He⁺ in a harmonic well, m = 2, odd in z: a lower bound from the local energy, built term by term

An electron moves at distance r from a charge 2 fixed at the origin, and at distance ρ from the z axis. A harmonic trap centred on the origin has frequency 0.25 along z and 0 across. E is the lowest level with angular momentum 2 about the z axis that is odd in z. In atomic units
  H = −∇²/2 + V, with V = z²/32 − 2/r.
A large variational calculation gives E ≈ 0.146833 (computed), and the continuum for this symmetry starts at 0.375. The task is to prove a lower bound without a basis set.

The configurations are 0 ≤ ρ ≤ r, and V = −2/r + r²/32 − ρ²/32. The lowest state is unique and has no nodes beyond those that its symmetry forces, so it is χ times a function of r and ρ, where χ = (x + iy)²z. As ∇²χ = 0, ∇²(χf) = χΔf, where Δf = ∇²f + 2∇χ·∇f/χ. Then
  |∇r|² = 1, |∇ρ|² = 1, ∇r·∇ρ = ρ/r, Δr = 8/r, Δρ = 5/ρ.

The local energy of φ = χ exp(−S) is
  W = Hφ/φ = V + ΔS/2 − |∇S|²/2.
For any state ψ of this form, integration by parts gives ⟨ψ|H − W|ψ⟩ = ∫|∇ψ − ψ∇φ/φ|²/2 ≥ 0, so E ≥ inf W (Barta's inequality). Here S must be finite inside the region. It may have cusps, but no kink across a surface, which would add a delta function to W. W is concave in the coefficients of S, so optimizing them is a convex problem with one constraint for each configuration, and only a few constraints are active. Adding a multiple of f to S changes W at the rate Δf/2 − ∇S·∇f. It can raise the best bound by at most its coefficient times the sum of these rates, weighted by the active constraints' Lagrange multipliers. Limits are for ε → 0⁺. Where W diverges, the constraint is that its leading coefficient is not negative, and the rates are those of that coefficient. The rates use the printed coefficients. Multipliers and optimized values are only computed. The multipliers add up to 1, apart from those where W diverges, and negligible ones are left out. “Proved” means that W ≥ the bound, with its denominators cleared, was verified rigorously for all configurations by Bernstein subdivision. Proved bounds are rounded down, and the gaps and their percentages come from the bounds and E as printed.

Start with S = αr, for which
  W = 2(2α − 1)/r − α²/2 + r²/32 − ρ²/32.
With α = 0.5, E ≥ −0.13 is proved, which leaves a gap of 0.28 to the computed E.
At the optimum, the active constraints are:
  (1) r = 5, ρ = 5 (perpendicular to the axis): W = −α²/2 + 4α/5 − 2/5, multiplier 0.62
  (2) r = 1/ε, ρ = 1/ε (far away, perpendicular to the axis): W → −α²/2, multiplier 0.38
Constraint (1) lies on r = ρ, where
  W = 2(2α − 1)/ρ − α²/2.

Each new term comes from a scan of simple ones, with constants sized from the variational wave function. Every candidate in turn is added, with all the coefficients roughly optimized, and one is picked by how much of the gap it closes, with a penalty for a long Δf. The other candidates shown are sampled afterwards, favouring those that gain, but leaving out any that beat it or nearly tie. Pairs of the candidates shown are tried too, though some may be skipped. A pair is kept only if it looks clearly better than those tried that include the term picked and have no tiny coefficient. The search also tries dropping a term that it added earlier, or changing any constant in it. These tries are reported only when they are adopted.

Round 1. About 55 candidates are tried for a term βf, including these:
  f = r²/(10 + r²), Δf = 100(18 + r²)/(10 + r²)³.
  f = r(r² − ρ²)/(2 + r), Δf = 18r/(2 + r) − 12ρ²/(r(2 + r)) − 14r²/(2 + r)² + 14ρ²/(2 + r)² + 2r³/(2 + r)³ − 2rρ²/(2 + r)³.
  f = r², Δf = 18. It makes ε²W → −2β² at r = 1/ε, ρ = 1/ε, so β = 0.
  f = ρ⁶/r⁵, Δf = 60ρ⁴/r⁵ − 70ρ⁶/r⁷.
One more from the sample is left out, because its weighted sum of rates is unreliable.
With all the coefficients optimized again:
  f | rates at (1), (2) | weighted sum | best β | bound
  r²/(10 + r²) | 0.0093, 0 | 0.0058 | no gain (meaning under about 1% of what is left to gain)
  r(r² − ρ²)/(2 + r) | 2.1, 3 | 2.4 | 0.11 | 0.127
  ρ⁶/r⁵ | −1.5, −0.5 | −1.1 | −0.13 | −0.120
Keep r(r² − ρ²)/(2 + r), so that S = αr + βr(r² − ρ²)/(2 + r).
With β = 0.107 and α = 0.59, E ≥ 0.1263 is proved, which leaves a gap of 0.021.
At the optimum, the active constraints are:
  (1) r = 5.3, ρ = 5.3 (perpendicular to the axis): W = −α²/2 + 40α/53 + 159β/73 − 20/53, multiplier 0.81
  (2) r = 5.2, ρ = 0 (along the axis): multiplier 0.19
Constraint (2) lies on ρ = 0, where
  W = 2(2α − 1)/r + r²/32 + 9βr/(2 + r) − 7βr²/(2 + r)² + βr³/(2 + r)³ − (α + 3βr²/(2 + r) − βr³/(2 + r)²)²/2.

Round 2. About 50 candidates are tried for a term γf, including these:
  f = ρ⁴/(100 + r²), Δf = 32ρ²/(100 + r²) − 34ρ⁴/(100 + r²)² + 8r²ρ⁴/(100 + r²)³. It makes ε²W → −2γ² at r = 1/ε, ρ = 1/ε, so γ = 0.
  f = ρ⁴/(10 + r²), Δf = 32ρ²/(10 + r²) − 34ρ⁴/(10 + r²)² + 8r²ρ⁴/(10 + r²)³. It makes ε²W → −2γ² at r = 1/ε, ρ = 1/ε, so γ = 0.
  f = ρ⁴/(r³(20 + r)), Δf = 32ρ²/(r³(20 + r)) − 36ρ⁴/(r⁵(20 + r)) − 10ρ⁴/(r⁴(20 + r)²) + 2ρ⁴/(r³(20 + r)³).
  f = (r² − ρ²)²/r², Δf = −6 + 32ρ²/r² − 26ρ⁴/r⁴.
With all the coefficients optimized again:
  f | rates at (1), (2) | weighted sum | best γ | bound
  ρ⁴/(r³(20 + r)) | −0.041, 0 | −0.033 | −0.34 | 0.1369
  (r² − ρ²)²/r² | 0, −19 | −3.6 | −0.0042 | 0.1400
Keep (r² − ρ²)²/r², so that S = αr + βr(r² − ρ²)/(2 + r) + γ(r² − ρ²)²/r².
With γ = −0.0042, β = 0.113 and α = 0.59, E ≥ 0.1396 is proved, which leaves a gap of 0.0072.
At the optimum, the active constraints are:
  (1) r = 5.11, ρ = 4.65 (at 66° to the axis): multiplier 0.97
  (2) r = 6, ρ = 0 (along the axis): multiplier 0.03

Round 3. About 50 candidates are tried for a term δf, including these:
  f = (r² − ρ²)/(20 + r)², Δf = 6/(20 + r)² − 24r/(20 + r)³ + 24ρ²/(r(20 + r)³) + 6r²/(20 + r)⁴ − 6ρ²/(20 + r)⁴.
  f = rρ²/(100 + r²), Δf = 12r/(100 + r²) + 12ρ²/(r(100 + r²)) − 30rρ²/(100 + r²)² + 8r³ρ²/(100 + r²)³.
  f = rρ²/(10 + r²), Δf = 12r/(10 + r²) + 12ρ²/(r(10 + r²)) − 30rρ²/(10 + r²)² + 8r³ρ²/(10 + r²)³.
  f = ln(2 + r), Δf = 8/(r(2 + r)) − 1/(2 + r)².
  f = (r² − ρ²)/(5 + r)², Δf = 6/(5 + r)² − 24r/(5 + r)³ + 24ρ²/(r(5 + r)³) + 6r²/(5 + r)⁴ − 6ρ²/(5 + r)⁴.
  f = ρ⁶/r⁵.
With all the coefficients optimized again:
  f | rates at (1), (2) | weighted sum | best δ | bound
  (r² − ρ²)/(20 + r)² | 0.000576, −0.0224 | −0.00011 | −1.5 | 0.1401
  rρ²/(100 + r²) | 0.061, 0.26 | 0.067 | 0.053 | 0.1432
  rρ²/(10 + r²) | −0.0051, 0.78 | 0.018 | 0.023 | 0.1402
  ln(2 + r) | −0.0055, −0.13 | −0.0092 | −0.25 | 0.1423
  (r² − ρ²)/(5 + r)² | 0.0024, −0.098 | −0.00061 | no gain
  ρ⁶/r⁵ | 0.19, 0 | 0.18 | 0.0032 | 0.1405
Keep rρ²/(100 + r²), so that S = αr + βr(r² − ρ²)/(2 + r) + γ(r² − ρ²)²/r² + δrρ²/(100 + r²).
With δ = 0.053, γ = −0.005, β = 0.1173 and α = 0.56, E ≥ 0.143 is proved, which leaves a gap of 0.0038.
At the optimum, the active constraints are:
  (1) r = 5.27, ρ = 4.54 (at 59° to the axis): multiplier 0.713
  (2) r = 13, ρ = 13 (perpendicular to the axis): multiplier 0.14
  (3) r = 2.9, ρ = 2.9 (perpendicular to the axis): multiplier 0.14
  (4) r = 6, ρ = 0 (along the axis): multiplier 0.007

Round 4. About 45 candidates are tried for a term ηf, including these:
  f = rρ²/(10 + r²).
  f = ρ, Δf = 5/ρ. It makes εW → 5η/2 at r = 5 + ε, ρ = ε, so η ≥ 0.
  f = ρ⁴/(5 + r)⁴, Δf = 32ρ²/(5 + r)⁴ − 64ρ⁴/(r(5 + r)⁵) + 20ρ⁴/(5 + r)⁶.
  f = ln(2 + r² − ρ²), Δf = 6/(2 + r² − ρ²) − 4r²/(2 + r² − ρ²)² + 4ρ²/(2 + r² − ρ²)².
  f = ρ⁴/(100 + r²). It makes ε²W → −2η² at r = 1/ε, ρ = 1/ε, so η = 0.
With all the coefficients optimized again:
  f | rates at (1), (2), (3), (4) | weighted sum | best η | bound
  rρ²/(10 + r²) | 0.076, −0.55, 0.40, 0.78 | 0.039 | 0.012 | 0.1434
  ρ | 0.014, −0.43, 0.29, +∞ | +∞ | no gain
  ρ⁴/(5 + r)⁴ | 0.0051, −0.017, 0.0030, 0 | 0.0017 | 0.59 | 0.1437
  ln(2 + r² − ρ²) | −0.28, 1.5, 1.5, −0.50 | 0.22 | 0.0038 | 0.1435
Keep ρ⁴/(5 + r)⁴, so that S = αr + βr(r² − ρ²)/(2 + r) + γ(r² − ρ²)²/r² + δrρ²/(100 + r²) + ηρ⁴/(5 + r)⁴.
With η = 0.6, δ = 0.05, γ = −0.0065, β = 0.12045 and α = 0.5525, E ≥ 0.1436 is proved, which leaves a gap of 0.0032.
At the optimum, the active constraints are:
  (1) r = 5.81, ρ = 5.24 (at 64° to the axis): multiplier 0.76
  (2) r = 2.7, ρ = 2.7 (perpendicular to the axis): multiplier 0.14
  (3) r = 10, ρ = 10 (perpendicular to the axis): multiplier 0.09
  (4) r = 7, ρ = 0 (along the axis): multiplier 0.01

Round 5. About 35 candidates are tried for a term ζf, including these:
  f = ρ⁶/r⁵.
  f = (r² − ρ²)/(2 + r)², Δf = 6/(2 + r)² − 24r/(2 + r)³ + 24ρ²/(r(2 + r)³) + 6r²/(2 + r)⁴ − 6ρ²/(2 + r)⁴.
  f = ρ², Δf = 12. It makes ε²W → −2ζ² at r = 1/ε, ρ = 1/ε, so ζ = 0.
  f = ρ³/r², Δf = 21ρ/r² − 22ρ³/r⁴.
One more from the sample is left out, because its weighted sum of rates is unreliable.
With all the coefficients optimized again:
  f | rates at (1), (2), (3), (4) | weighted sum | best ζ | bound
  ρ⁶/r⁵ | 0.32, −2.4, −1.1, 0 | −0.19 | −0.0027 | 0.1440
  (r² − ρ²)/(2 + r)² | −0.0081, 0.14, 0.021, −0.13 | 0.014 | 0.15 | 0.1448
  ρ³/r² | 0.044, −0.76, −0.67, 0 | −0.13 | −0.011 | 0.1445
Keep (r² − ρ²)/(2 + r)², so that S = αr + βr(r² − ρ²)/(2 + r) + γ(r² − ρ²)²/r² + δrρ²/(100 + r²) + ηρ⁴/(5 + r)⁴ + ζ(r² − ρ²)/(2 + r)².
With ζ = 0.15, η = 1.6, δ = 0.04, γ = −0.0084, β = 0.1237 and α = 0.528, E ≥ 0.1447 is proved, which leaves a gap of 0.0021.

In all, S = 0.528r + 0.1237r(r² − ρ²)/(2 + r) − 0.0084(r² − ρ²)²/r² + 0.04rρ²/(100 + r²) + 1.6ρ⁴/(5 + r)⁴ + 0.15(r² − ρ²)/(2 + r)²
gives E ≥ 0.1447. The gap is 0.77% of the first one, and 0.93% of the binding energy. Optimized, all the terms give 0.1448, and leaving out one that was added earlier would give:
  without r(r² − ρ²)/(2 + r): 0.000
  without (r² − ρ²)²/r²: 0.1357
  without rρ²/(100 + r²): 0.1436
  without ρ⁴/(5 + r)⁴: 0.1432